Exactly solvable pieces for the SU(3) Heisenberg model on a partly triangle-decorated star lattice, J = (1/3, 1, 1/4)

SU(3) spins, each with three colours, sit on the infinite star lattice with an extra site joined to both ends of each bond of one kind. Its 2D cell has twelve sites (A1 to A6, B1 to B6), and A5(0,−1) is A5 shifted by (0,−1) cells. Each cell's 21 bonds form three symmetry classes:
class 1, J₁ = 1/3: A1–A2, A1–A3, A2–A3, A4–A5, A4–A6, A5–A6 (original bonds, making triangles)
class 2, J₂ = 1: A1–B1, A1–B4, A2–B1, A2–B2, A3–B2, A3–B4, A4–B3, A4–B5, A5–B3, A5–B6, A6–B5, A6–B6 (making hexagons)
class 3, J₃ = 1/4: A1–A5(0,−1), A2–A4, A3–A6(−1,0) (original bonds, making dimers)
H = Σ J Pᵢⱼ counts each bond once, and Pᵢⱼ swaps two sites' colours. Bound the ground-state energy per site, e.

Decimal bounds are rounded outwards (lower ones down, upper ones up). Gaps and percentages come from the printed numbers.

Let pₖ be the mean of ⟨P⟩ over class k. The classes have 1/2, 1 and 1/4 bonds per site, so e = (1/6)p₁ + p₂ + (1/16)p₃. An operator inequality on a small piece, averaged over its symmetry copies, constrains p₁, p₂ and p₃ in any state. Minimizing e under such constraints gives a lower bound. A piece's sites are numbered as listed. The sum C of all swaps within a set equals Σ (column − row) over the boxes of its Young diagram, which has at most three rows, and subsets' diagrams combine by the Littlewood–Richardson rule. Diagrams are given by row lengths, in the order of the C terms.

Single bonds allow −1 ≤ p₁, p₂, p₃ ≤ 1, so e ≥ −59/48, with the optimum p = (−1, −1, −1).

Stars.
(a) On the three-arm star {A1, B1, B4, A5(0,−1)}, P₁₂+P₁₃+P₁₄ = C(1…4) − C(2…4) has minimum −2, at [2,1,1] [2,1] (C = −2, 0), and next −1, at [3,1] [3] (C = 2, 3). Its bonds 1–2, 1–3 (class 2) and 1–4 (class 3) give 2p₂ + p₃ ≥ −2, which the last optimum's −3 violates.
(b) The three-arm star {A1, A2, B1, B4} has the levels of (a). Its bonds 1–2 (class 1) and 1–3, 1–4 (class 2) give p₁ + 2p₂ ≥ −2, which the last optimum's −3 violates.
By p₂ ≥ −1, (a) and (b), e = (13/24)p₂ + (1/16)(2p₂ + p₃) + (1/6)(p₁ + 2p₂) ≥ −13/24 − 1/8 − 1/3 = −1, now at p = (0, −1, 0).

Simplices gain nothing, as p = (0, −1, 0) still satisfies both inequalities kept for these pieces: 3p₁ ≥ −3, from equal weights on the triangle {A1, A2, A3}; and p₁ + 2p₂ ≥ −3, from equal weights on the triangle {A1, A2, B1}.

Complete multipartite pieces gain nothing, as p = (0, −1, 0) still satisfies the one inequality kept for these pieces: 2p₁ + 2p₂ ≥ −2, from equal weights on the square {A1, A2, A3, B1} (opposite corners first).

Pieces with weighted inner bonds.
(c) On the triangle {B1, A1, A2}, 2(P₁₂+P₁₃) − P₂₃ = 2C(1…3) − 3C(2,3) has minimum −3, at [1³] [1,1] (C = −3, −1) and [2,1] [2] (C = 0, 1), and next 3, for example at [2,1] [1,1] (C = 0, −1). Its bonds 2–3 (class 1) and 1–2, 1–3 (class 2), counted with their weights, give −p₁ + 4p₂ ≥ −3, which the last optimum's −4 violates.
The new optimum also rests on pieces of an earlier kind.
(d) On the four-arm star {A1, A2, A3, B1, B4}, P₁₂+P₁₃+P₁₄+P₁₅ = C(1…5) − C(2…5) has minimum −2, at [2,2,1] [2,2] (C = −2, 0) and [3,1,1] [3,1] (C = 0, 2), and next −1, at [4,1] [4] (C = 5, 6). Its bonds 1–2, 1–3 (class 1) and 1–4, 1–5 (class 2) give 2p₁ + 2p₂ ≥ −2, which the last optimum's −2 just meets.
(e) On the five-arm star {A1, A2, A3, B1, B4, A5(0,−1)}, P₁₂+P₁₃+P₁₄+P₁₅+P₁₆ = C(1…6) − C(2…6) has minimum −2, at [3,2,1] [3,2] (C = 0, 2) and [4,1,1] [4,1] (C = 3, 5), and next −1, for example at [2³] [2,2,1] (C = −3, −2). Its bonds 1–2, 1–3 (class 1), 1–4, 1–5 (class 2) and 1–6 (class 3) give 2p₁ + 2p₂ + p₃ ≥ −2, which the last optimum's −2 just meets.
By (d), (e) and (c), e = (5/48)(2p₁ + 2p₂) + (1/16)(2p₁ + 2p₂ + p₃) + (1/6)(−p₁ + 4p₂) ≥ −5/24 − 1/8 − 1/2 = −5/6, now at p = (−1/5, −4/5, 0).

Trial states give upper bounds.
A group of n sites, antisymmetrized in n colours, has P = −1 inside. Between groups of n and m sites with s colours in common, ⟨P⟩ = s/(nm).
Colour {A1, B1} with 1,2, {A2, B2} with 2,3, {A3, B4} with 1,3, {A4, B5} with 1,3, {A5, B3} with 2,3 and {A6, B6} with 1,2, and repeat in every cell. Then p₁ = 1/4, p₂ = (6 × (−1) + 6 × 1/4)/12 = −3/8 and p₃ = 1/4, so e ≤ −61/192 < −0.3177.
Colour {A1, A2, B1} with 1,2,3, {A3, B2, B4} with 1,2,3, {A4, B3, B5} with 1,2,3 and {A5, A6, B6} with 1,2,3, and repeat in every cell. Then p₁ = (2 × (−1) + 4 × 1/3)/6 = −1/9, p₂ = (8 × (−1) + 4 × 1/3)/12 = −5/9 and p₃ = 1/3, so e ≤ −239/432 < −0.5532.
Random colours have e = 59/144, and the second state gains 26/27 on that.

Each row keeps the pieces above it, except in the last column. Gaps run from the exact fractions above to the −239/432 of the second state, relative to that gain.
pieces added | inequalities kept for these pieces (the strongest for each left side) | e ≥ | gap | e ≥ from these and single bonds
single bonds | 6 | −1.2292 | 70% | −1.2292
stars | 13 | −1.0000 | 46% | −1.0000
simplices | 2 | −1.0000 | 46% | −1.2292
complete multipartite pieces | 1 | −1.0000 | 46% | −1.0625
pieces with weighted inner bonds | 23 | −0.8334 | 29% | −0.8994
The last column also rests on:
  5p₁ + 4p₂ ≥ −5, from weights 3 (2–3, 2–4) and 1 (1–2, 1–3, 1–4) on the braced square {A1, A2, A3, B1}
  4p₁ + 3p₂ + p₃ ≥ −4, from weights 2 (3–4, 3–5) and 1 (1–2, 1–3, 1–4, 1–5) on the 5-site piece {A1, A5(0,−1), A2, A3, B1}
  for complete multipartite pieces, e = (5/6)p₂ + (1/16)p₃ + (1/12)(2p₁ + 2p₂) ≥ −5/6 − 1/16 − 1/6 = −17/16
  for pieces with weighted inner bonds, e = (211/1152)(−p₁ + 4p₂) + (23/1152)(5p₁ + 4p₂) + (1/16)(4p₁ + 3p₂ + p₃) ≥ −211/384 − 115/1152 − 1/4 = −259/288
Of the inequalities kept in all rows together, 29 aren't printed above, as no bound in the table needs them.

So −0.8334 ≤ e ≤ −0.5532. The second state leaves slack 2/3 in (d), 1 in (e) and 8/9 in (c). Multiplied by 5/48, 1/16 and 1/6, that is 25%, 22% and 53% of the gap of 121/432. With e ≤ −239/432, single bonds and the lettered inequalities force −0.537 ≤ p₁ ≤ 0.592; −0.800 ≤ p₂ ≤ −0.463. Separable pairs have p₂ ≥ 0, so there are entangled bonds in class 2.

Varying J₃ alone needs no new inequality. The bound is then a broken line:
J₃ | optimal p | e ≥
0 to 2/3 | (−1/5, −4/5, 0) | −5/6
2/3 to 2 | (0, −3/4, −1/2) | −3/4 − (1/8)J₃